Moment bounds for a tetrahedron of two-orbital ions with five electrons

The cluster has eight orbitals and five electrons, with model parameters in eV:
- ions A, B, C and D: orbitals a and b at ε = 0; U = 1.5, J = 0.3
Each atom has Σ εᵢnᵢ + U Σ nᵢ↑nᵢ↓, plus Kanamori's (U − 5J/2)nᵢnⱼ − 2J Sᵢ·Sⱼ + J(c†ᵢ↑c†ᵢ↓cⱼ↓cⱼ↑ + h.c.) for each pair of its orbitals. The hopping −t Σσ (c†ᵢσ cⱼσ + h.c.) has t = 1.4 for A(a)–B(a), B(a)–C(a), C(a)–D(a), A(a)–D(a), A(a)–C(a) and B(a)–D(a).

E(S) is this finite model's lowest energy with total spin S, measured from 0.6 eV, the rounded minimum without hopping. Do high-degree operators on single atoms or bilinears between atoms give the better lower bound?

Bounds are rounded outwards (lower ones down, upper ones up, after a tiny safety margin that can shift even round values). Gaps and percentages come from the printed numbers, and those marked ≤ are rounded up.

Writing n(s) for n electrons with spin s, the interacting atoms have these lowest energies at and near their fillings:
- A, B, C and D: 0(0) at 0; 1(1/2) at 0; 2(0) at 1.2; 2(1) at 0.6; 3(1/2) at 3

Without hopping, a lowest state has 1(1/2) on A, 1(1/2) on B, 1(1/2) on C and 2(1) on D, at 0.6. With it, numerical eigenvectors give E(1/2) ≤ −7.5868, E(3/2) ≤ −7.5823 and E(5/2) ≤ −4.1999. For certified lower bounds we minimize ⟨H⟩ over symmetric moments that make ⟨X†Y⟩ positive semidefinite for X and Y in one list for the whole cluster, in a state annihilated by Σnᵢ − 5, by the total Sᶻ − S and S⁺, and by operators that lead to an impossible sector. The list always has 1, c, c† and the bilinears within each atom.

One route adds the bilinears between atoms, which gives the D, Q and G conditions. The other makes each interacting atom's density matrix positive, and adds the spin-½ parts of its cubic operators c†cc and quintic ones c†c†ccc, with adjoints, in which just one orbital, a hopping one, appears an odd number of times. For example, with A's orbitals numbered in order, the commutator of c₁↑ with that atom's energy is 1.5n₁↓c₁↑ + 0.6n₂↑c₁↑ + 0.9n₂↓c₁↑ − 0.3S⁻₂c₁↓ + 0.3c†₁↓c₂↓c₂↑. Spin dressing adds Sᶻc↑ + S⁻c↓, with an ion's spin and another atom's hopping electron.

constraints | moments for each S | seconds | E(1/2) ≥ | E(3/2) ≥ | E(5/2) ≥ | gap/|E(1/2)|
atomic density matrices | 35, 35, 35 | 0.3 | −8.401 | −8.401 | −4.2001 | 11%
those + cubic | 63, 63, 63 | 0.4 | −7.6206 | −7.6036 | −4.2001 | 0.45%
those + cubic + quintic | 123, 123, 123 | 1 | −7.5980 | −7.5868 | −4.2001 | 0.15%
DQG | 53, 53, 53 | 0.6 | −7.6366 | −7.5905 | −4.2001 | 0.66%
DQG + atomic density matrices | 58, 58, 58 | 0.6 | −7.6366 | −7.5905 | −4.2001 | 0.66%
both routes | 138, 138, 138 | 2.0 | −7.5898 | −7.5834 | −4.2001 | 0.040%
both + spin dressing | 180, 180, 180 | 2.6 | −7.5891 | −7.5830 | −4.2001 | 0.030%

For the doublet, which hopping takes down to −7.59 eV, DQG leaves 4.4 times the gap that the atomic route does. The trial states put the quartet 4.5 meV above the doublet, and the table proves at least 3.8 meV. These are some uncertified optimal moments for S = 1/2, each rounded on its own, where a hop is Σσ (c†c + h.c.).

mean of | first row | with cubic | DQG | last row | trial state, symmetrized
electrons in A(a) | 0.500 | 0.510 | 0.503 | 0.501 | 0.500
electrons in A(b) | 0.750 | 0.740 | 0.747 | 0.749 | 0.750
spin squared on A | 1.062 | 0.890 | 0.914 | 0.886 | 0.885
hop A(a)–B(a) | 1.000 | 0.988 | 0.986 | 0.990 | 0.990
spin product of A and B | −0.292 | −0.234 | −0.242 | −0.233 | −0.233

Scaling every hopping changes the comparison as follows, leaving out S = 5/2 (within 1 meV throughout).

S | factor | E(S) ≤ | with cubic | gap | DQG | gap
1/2 | 0.25 | −1.4815 | −1.583 | 6.9% | −1.601 | 8.1%
1/2 | 0.5 | −3.4621 | −3.5194 | 1.7% | −3.5426 | 2.3%
1/2 | 2 | −15.9448 | −15.9655 | 0.13% | −15.9733 | 0.18%
1/2 | 4 | −32.7228 | −32.7347 | 0.036% | −32.7381 | 0.047%
3/2 | 0.25 | −1.4775 | −1.5639 | 5.8% | −1.5147 | 2.5%
3/2 | 0.5 | −3.4558 | −3.4978 | 1.2% | −3.4708 | 0.43%
3/2 | 2 | −15.9422 | −15.9535 | 0.071% | −15.9467 | 0.028%
3/2 | 4 | −32.7213 | −32.7273 | 0.018% | −32.7237 | ≤0.01%